Casimir bounds for Fe₁₁ as a triangulated polyhedron with 11 vertices

Sites 1, 2, 4, 6…10 are Fe²⁺ (s = 2); sites 3, 5, 11 are Fe³⁺ (s = 5/2). H = Σ J Sᵢ·Sⱼ over 27 bonds (model values, cm⁻¹):
J = 10 on 1–2, 1–6, 1–7, 2–4, 2–6, 2–7, 2–10, 4–6, 4–9, 6–7, 6–8, 7–8, 7–10, 8–9, 9–10
J = 6 on 3–9, 5–9, 9–11
J = −4 on 2–3, 3–4, 3–10, 4–5, 5–6, 5–8, 7–11, 8–11, 10–11
Bound E₀, the lowest of its 8.4×10⁷ energies, by splitting H into solvable pieces.

Bounds, including those in the coupled state's steps, are rounded outwards (lower ones down, upper ones up). Gaps, the slack and its shares come from the printed numbers.

If H is a sum of pieces, E₀ is at least the sum of their lowest eigenvalues. S(A) sums the spins on the sites A, so S(A)² = Σ s(s+1) + 2Σ Sᵢ·Sⱼ. Two such spins of sizes a and b, coupled to c (written a ⊗ b → c), have S(A)·S(B) = [c(c+1) − a(a+1) − b(b+1)]/2. Images are under the 6 symmetries generated by (4 10)(5 11)(6 7) and (2 6)(3 5)(8 10).

Minimizing each bond, E₀ ≥ −15×10×2×(2 + 1) − 9×4×2×(5/2) − 3×6×2×(5/2 + 1) = −1206. That would need S₉·S(3,4,5,8,10,11) = −3×7 − 3×6 = −39, below its minimum −29.

A star is a site with some of its neighbours. A linear program shares the couplings among stars:
  3 S₉·S(3,4,5,8,10) ≥ −3×2×(11 + 1) = −72; likewise S₉·S(3,4,8,10,11) and S₉·S(4,5,8,10,11)
  5 S₂·S(1,4,6,10) ≥ −5×2×(8 + 1) = −90 [6 images]
  S₉·S(4,8,10) ≥ −2×(6 + 1) = −14
  −4 S₂·S₃ ≥ −4×2×(5/2) = −20; likewise S₅·S₆ and S₇·S₁₁
  −4 S₃·S₄ ≥ −4×(5/2)×2 = −20; likewise S₃·S₁₀, S₄·S₅, S₅·S₈, S₈·S₁₁ and S₁₀·S₁₁
Pairs in several pieces get their full J: 2×5 = 10 on 1–2, 2–4, 2–6; 2×3 = 6 on 3–9; 3×3 + 1 = 10 on 4–9 (and pairs equivalent by symmetry). So E₀ ≥ −3×72 − 6×90 − 14 − 3×20 − 6×20 = −950. No weights do better: ⟨Sᵢ·Sⱼ⟩ = −14/3 on 1–2, 2–4, 4–9; 5 on 2–3, 3–4; −4 on 2–6; −5 on 3–9 (and images) obeys all such inequalities at this energy. But it makes S(1,2,6,7)² = 24 + 2×(−3×14/3 − 3×4) = −28, below its minimum 0.

Adding triangles and tetrahedra:
  6 S₉·S(3,4,5,8,10,11) ≥ −6×2×(27/2 + 1) = −174
  3.5 S(1,2,6,7)² ≥ 0
  3 S₂·S(1,4,10) ≥ −3×2×(6 + 1) = −42; likewise S₆·S(1,4,8) and S₇·S(1,8,10)
  4 S₄·S(2,6,9) ≥ −4×2×(6 + 1) = −56; likewise S₈·S(6,7,9) and S₁₀·S(2,7,9)
  1.5 S(2,4,6)² ≥ 0; likewise S(2,7,10)² and S(6,7,8)²
  −4 S₂·S₃ ≥ −4×2×(5/2) = −20; likewise S₅·S₆ and S₇·S₁₁
  −4 S₃·S₄ ≥ −4×(5/2)×2 = −20; likewise S₃·S₁₀, S₄·S₅, S₅·S₈, S₈·S₁₁ and S₁₀·S₁₁
Pairs in several pieces get their full J: 7 + 3 = 10 on 1–2, 2–6; 4 + 2×3 = 10 on 2–4; 6 + 4 = 10 on 4–9 (and pairs equivalent by symmetry). Subtract the squares' s(s+1) terms, 27.5×6 = 165. So E₀ ≥ −174 − 3×42 − 3×56 − 3×20 − 6×20 − 165 = −813. Bicliques such as S(2,6)·S(1,4,7) gain nothing.

S(A)², S(B)² and S(A)·S(B) commute, so mixed pieces are solvable too, bonded or not:
  (480/127) S₂·S(1,4,6,7,10) + (105/127) S(1,4,6,7,10)² is least at 2 ⊗ 4 → 2: (480/127)×(−10) + (105/127)×20 = −2700/127 [3 images]
  −(80/127) S₃·S(1,2,4,6,8) + (25/127) S(1,2,4,6,8)² is least at 5/2 ⊗ 4 → 13/2: −(80/127)×10 + (25/127)×20 = −300/127 [6 images]
  −(260/127) S₄·S(1,3,7,8,10) + (40/127) S(1,3,7,8,10)² is least at 2 ⊗ 13/2 → 17/2: −(260/127)×13 + (40/127)×(195/4) = −1430/127 [6 images]
  (10/3) S₉·S(3,4,8,10) + (50/127) S(3,4,8,10)² is least at 2 ⊗ 15/2 → 11/2: (10/3)×(−17) + (50/127)×(255/4) = −24055/762 [3 images]
  −(348/127) S₃·S(2,4,10) + (135/127) S(2,4,10)² is least at 5/2 ⊗ 3 → 11/2: −(348/127)×(15/2) + (135/127)×12 = −990/127 [3 images]
  (10/127) S₁·S₂ ≥ −(10/127)×2×(2 + 1) = −60/127; likewise S₁·S₆ and S₁·S₇
  −(420/127) S₁·S₄ ≥ −(420/127)×2×2 = −1680/127; likewise S₁·S₈ and S₁·S₁₀
  −(100/127) S₃·S₈ ≥ −(100/127)×(5/2)×2 = −500/127; likewise S₄·S₁₁ and S₅·S₁₀
  (8/3) S₃·S₉ ≥ −(8/3)×2×(5/2 + 1) = −56/3; likewise S₅·S₉ and S₉·S₁₁
Pairs in several pieces get their full J: 480/127 + 2×210/127 + 2×80/127 + 4×50/127 + 10/127 = 10 on 1–2; 2×80/127 − 2×80/127 = 0 on 1–3; 2×210/127 + 4×80/127 + 4×50/127 − 2×260/127 − 420/127 = 0 on 1–4; −2×80/127 − 348/127 = −4 on 2–3; 480/127 + 270/127 + 210/127 + 2×80/127 + 3×50/127 = 10 on 2–4; 80/127 − 80/127 = 0 on 2–5; 2×480/127 + 210/127 + 2×50/127 = 10 on 2–6; 2×210/127 + 2×50/127 − 2×260/127 = 0 on 2–8; 100/127 + 80/127 − 80/127 − 260/127 − 348/127 = −4 on 3–4; 100/127 + 2×80/127 − 2×80/127 − 100/127 = 0 on 3–8; 10/3 + 8/3 = 6 on 3–9; 270/127 + 210/127 + 3×100/127 + 2×80/127 + 2×50/127 − 4×260/127 = 0 on 4–8; 3×10/3 = 10 on 4–9 (and pairs equivalent by symmetry). Subtract the squares' s(s+1) terms, (4950/127)×6 + (390/127)×(35/4) = 66225/254. So E₀ ≥ −3×2700/127 − 6×300/127 − 6×1430/127 − 3×24055/762 − 3×990/127 − 3×60/127 − 3×1680/127 − 3×500/127 − 3×56/3 − 66225/254 = −80422/127.

Any state's mean energy bounds E₀ from above. A collinear state with 2, 6, 7, 9 down frustrates 2–3, 2–6, 2–7, 5–6, 6–7, 7–11 and gives −12×40 − 3×30 − 6×20 + 3×20 + 3×40 = −510. In a coupled state Sᵢ acts as gᵢS(A) (projection theorem), with g = 1 at first. Joining A to B adds the energy K times the product S(A)·S(B), where K = Σ J gᵢgⱼ over the bonds between them:
  Align S(1,4,8) to 6: g = 1/3.
  Align S(3,11) to 5: g = 1/2.
  Align S(5,10) to 9/2: g = 4/9 for s = 2 and 5/9 for s = 5/2.
  S₂ with S₇, 2 ⊗ 2 → 3: product (12 − 6 − 6)/2 = 0, K = 10, energy 0; g scales by 1/2 and 1/2.
  S(1,4,8) with S₆, 6 ⊗ 2 → 4: product (20 − 42 − 6)/2 = −14, K = 3×10×(1/3) = 10, energy −140; g scales by (42 − 14)/20 = 7/5 and −2/5.
  S(1,4,6,8) with S(5,10), 4 ⊗ 9/2 → 17/2: product (80.75 − 20 − 24.75)/2 = 18, K = −2×4×(7/15)×(5/9) − 4×(−2/5)×(5/9) = −32/27, energy −64/3; g scales by (20 + 18)/80.75 = 8/17 and 9/17.
  S(1,4,5,6,8,10) with S(2,7), 17/2 ⊗ 3 → 11/2: product (35.75 − 80.75 − 12)/2 = −28.5, K = 4×10×(56/255)×(1/2) + 2×10×(−16/85)×(1/2) + 2×10×(4/17)×(1/2) = 248/51, energy −2356/17; g scales by (80.75 − 28.5)/35.75 = 19/13 and −6/13.
  S(1,2,4…8,10) with S(3,11), 11/2 ⊗ 5 → 21/2: product (120.75 − 35.75 − 30)/2 = 27.5, K = −2×4×(−3/13)×(1/2) − 2×4×(1064/3315)×(1/2) − 2×4×(76/221)×(1/2) < −1.73634, energy < −47.749; g scales by (35.75 + 27.5)/120.75 = 11/21 and 10/21.
  S(1…8,10,11) with S₉, 21/2 ⊗ 2 → 17/2: product (80.75 − 120.75 − 6)/2 = −23, K = 2×6×(5/21) + 2×10×(1672/9945) + 6×(1045/4641) + 10×(836/4641) > 9.37197, energy < −215.555.
So E₀ ≤ −140 − 64/3 − 2356/17 − 47.749 − 215.555 < −563.22, with S = 17/2.

method | certified E₀ | relative gap to −586.25
27 bonds | ≥ −1206.00 | 106%
+ 343 stars | ≥ −950.00 | 62%
+ 20 triangles and tetrahedra | ≥ −813.00 | 39%
+ 42 bicliques | ≥ −813.00 | 39%
33 pieces as above | ≥ −633.25 | 8.0%
best mixed pieces found on pairs, ≤ 6 connected sites, stars or bicliques (0.2 s) | ≥ −613.33 | 4.6%
SDP, ⟨O†O⟩ ≥ 0 for O linear in the spins (16 moments, <0.1 s) | ≥ −777.27 | 33%
SDP, O quadratic (329 moments, 0.2 s) | ≥ −590.47 | 0.72%
collinear | ≤ −510.00 | 13%
coupled | ≤ −563.22 | 3.9%
matrix-product state (80 multiplets kept, S = 17/2, 4 s) | ≤ −586.25 | 0

Uncertified ⟨Sᵢ·Sⱼ⟩, averaged over images, in the matrix-product state (coupled state in brackets): −3.70 (−3.64) on 1–2, −2.64 (−3.45) on 2–3, −3.78 (−3.72) on 2–4, 1.52 (1.79) on 2–6, 4.47 (4.60) on 3–4, −5.17 (−5.38) on 3–9, −4.19 (−3.96) on 4–9. The last split's slack, −586.25 + 633.25 = 47, divides among its pieces by how far their means in that state (from unrounded correlations) exceed their minima:
piece | mean | minimum | share with images
(8/3) S₃·S₉ | −13.8 | −56/3 | 31%
(480/127) S₂·S(1,4,6,7,10) + (105/127) S(1,4,6,7,10)² | −17.9 | −2700/127 | 21%
(10/3) S₉·S(3,4,8,10) + (50/127) S(3,4,8,10)² | −29.13 | −24055/762 | 16%
−(348/127) S₃·S(2,4,10) + (135/127) S(2,4,10)² | −6.36 | −990/127 | 9%
−(260/127) S₄·S(1,3,7,8,10) + (40/127) S(1,3,7,8,10)² | −10.60 | −1430/127 | 8%
−(80/127) S₃·S(1,2,4,6,8) + (25/127) S(1,2,4,6,8)² | −1.80 | −300/127 | 7%
−(420/127) S₁·S₄ | −12.45 | −1680/127 | 5%
(10/127) S₁·S₂ | −0.29 | −60/127 | 1%
−(100/127) S₃·S₈ | −3.77 | −500/127 | 1%
Rounding makes the shares total 99%.